Anticommutators of three-fermion operators for the Hubbard model on a graph of six sites and seven bonds

The number of electrons is free. H is the hopping below for each spin, plus U(n↑ − ½)(n↓ − ½) on each site. Enclose the lowest eigenvalue E₀ for
  (a) the hopping (−3c₁†c₂ − 3c₁†c₃ − 3c₂†c₄ − 2c₂†c₅ − 3c₃†c₄ − 2c₃†c₅ − 3c₅†c₆ + h.c.), with U = 8
  (b) the hopping (−4c₁†c₂ − 4c₁†c₃ − 4c₂†c₄ − 3c₂†c₅ − 4c₃†c₄ − 3c₃†c₅ − 4c₅†c₆ + h.c.), with U = 32
  (c) the hopping (−c₁†c₂ − c₁†c₃ − c₂†c₄ − c₂†c₅ − c₃†c₄ − c₃†c₅ − 2c₅†c₆ + h.c.), with U = 16, 24, 24, 16, 24, 16 site by site
  (d) the hopping (−c₁†c₂ − c₁†c₃ − c₂†c₄ − c₂†c₅ − c₃†c₄ − c₃†c₅ − 4c₅†c₆ + h.c.), with U = 32, 8, 8, 32, 8, 8 site by site

Bounds are rounded outwards (lower ones down, upper ones up). Percentages come from the rounded numbers as printed.

(a) For the annihilator χ of one site and spin, let ζ = 2n − 1 for the opposite spin there. Let η be (U/8)ζχ plus each neighbour's annihilator times a share of that bond's hopping. Then η†η + ηη† is the number r², the sum of the squared coefficients. With A = rχ + η and B = rχ − η, A†A + BB† = 2r(r + K), where K is the site's shares of the bonds plus half its interaction. So K ≥ −r. Take
  at c₁, η = ζc₁ − c₂ − c₃, r² = 1 + 1 + 1 = 3
  at c₂, η = ζc₂ − 2c₁ − 2c₄ − c₅, r² = 1 + 4 + 4 + 1 = 10
  at c₃, η = ζc₃ − 2c₁ − 2c₄ − c₅, r² = 1 + 4 + 4 + 1 = 10
  at c₄, η = ζc₄ − c₂ − c₃, r² = 1 + 1 + 1 = 3
  at c₅, η = ζc₅ − c₂ − c₃ − 2c₆, r² = 1 + 1 + 1 + 4 = 7
  at c₆, η = ζc₆ − c₅, r² = 1 + 1 = 2
Each bond's two shares add up to its hopping, so H is the sum of the K over sites and spins, and E₀ ≥ −2(√3 + √10 + √10 + √3 + √7 + √2) = −2√2 − 4√3 − 2√7 − 4√10 ≥ −27.6973.

For an upper bound, use a product of dimers, between which hopping has mean 0. A dimer with hopping t and repulsions U and U′ has the ground-state energy −√(4t² + (U + U′)²/16), and a lone electron has −U/4. Take the dimers 1–3, 2–4 and 5–6. Then E₀ ≤ −√(36 + 16) − √(36 + 16) − √(36 + 16) = −6√13 ≤ −21.6333.

Hence −27.6973 ≤ E₀ ≤ −21.6333, a gap of 63% of the trial energy's depth below the level of separate atoms (at −12). Numerically (uncertified) E₀ ≈ −23.5653, so the lower bound has 68% of the slack.

(b) Take
  at c₁, η = 4ζc₁ − 2c₂ − 2c₃, r² = 16 + 4 + 4 = 24
  at c₂, η = 4ζc₂ − 2c₁ − 2c₄ − (3/2)c₅, r² = 16 + 4 + 4 + 9/4 = 105/4
  at c₃, η = 4ζc₃ − 2c₁ − 2c₄ − (3/2)c₅, r² = 16 + 4 + 4 + 9/4 = 105/4
  at c₄, η = 4ζc₄ − 2c₂ − 2c₃, r² = 16 + 4 + 4 = 24
  at c₅, η = 4ζc₅ − (3/2)c₂ − (3/2)c₃ − 2c₆, r² = 16 + 9/4 + 9/4 + 4 = 49/2
  at c₆, η = 4ζc₆ − 2c₅, r² = 16 + 4 = 20
So E₀ ≥ −2(2√6 + √105/2 + √105/2 + 2√6 + 7√2/2 + 2√5) = −7√2 − 4√5 − 8√6 − 2√105 ≥ −58.9336.

Take the dimers 1–3, 2–4 and 5–6. Then E₀ ≤ −√(64 + 256) − √(64 + 256) − √(64 + 256) = −24√5 ≤ −53.6656.

Hence −58.9336 ≤ E₀ ≤ −53.6656, a gap of 93% of the trial energy's depth below the level of separate atoms (at −48). Numerically E₀ ≈ −55.8216, so the lower bound has 59% of the slack.

(c) Take
  at c₁, η = 2ζc₁ − (1/2)c₂ − (1/2)c₃, r² = 4 + 1/4 + 1/4 = 9/2
  at c₂, η = 3ζc₂ − (1/2)c₁ − (1/2)c₄ − (1/2)c₅, r² = 9 + 1/4 + 1/4 + 1/4 = 39/4
  at c₃, η = 3ζc₃ − (1/2)c₁ − (1/2)c₄ − (1/2)c₅, r² = 9 + 1/4 + 1/4 + 1/4 = 39/4
  at c₄, η = 2ζc₄ − (1/2)c₂ − (1/2)c₃, r² = 4 + 1/4 + 1/4 = 9/2
  at c₅, η = 3ζc₅ − (1/2)c₂ − (1/2)c₃ − c₆, r² = 9 + 1/4 + 1/4 + 1 = 21/2
  at c₆, η = 2ζc₆ − c₅, r² = 4 + 1 = 5
So E₀ ≥ −2(3√2/2 + √39/2 + √39/2 + 3√2/2 + √42/2 + √5) = −6√2 − 2√5 − 2√39 − √42 ≥ −31.9282.

Take the dimers 1–2, 3–4 and 5–6. Then E₀ ≤ −√(4 + 100) − √(4 + 100) − √(16 + 100) = −4√26 − 2√29 ≤ −31.1664.

Hence −31.9282 ≤ E₀ ≤ −31.1664, a gap of 65% of the trial energy's depth below the level of separate atoms (at −30). Numerically E₀ ≈ −31.4544, so the lower bound has 62% of the slack.

(d) Take
  at c₁, η = 4ζc₁ − c₂ − c₃, r² = 16 + 1 + 1 = 18
  at c₂, η = ζc₂ − (1/2)c₅, r² = 1 + 1/4 = 5/4
  at c₃, η = ζc₃ − (1/2)c₅, r² = 1 + 1/4 = 5/4
  at c₄, η = 4ζc₄ − c₂ − c₃, r² = 16 + 1 + 1 = 18
  at c₅, η = ζc₅ − (1/2)c₂ − (1/2)c₃ − (5/2)c₆, r² = 1 + 1/4 + 1/4 + 25/4 = 31/4
  at c₆, η = ζc₆ − (3/2)c₅, r² = 1 + 9/4 = 13/4
So E₀ ≥ −2(3√2 + √5/2 + √5/2 + 3√2 + √31/2 + √13/2) = −12√2 − 2√5 − √13 − √31 ≥ −30.6161.

Take the dimers 1–2, 3–4 and 5–6. Then E₀ ≤ −√(4 + 100) − √(4 + 100) − √(64 + 16) = −4√5 − 4√26 ≤ −29.3403.

Hence −30.6161 ≤ E₀ ≤ −29.3403, a gap of 24% of the trial energy's depth below the level of separate atoms (at −24). Numerically E₀ ≈ −29.7468, so the lower bound has 68% of the slack.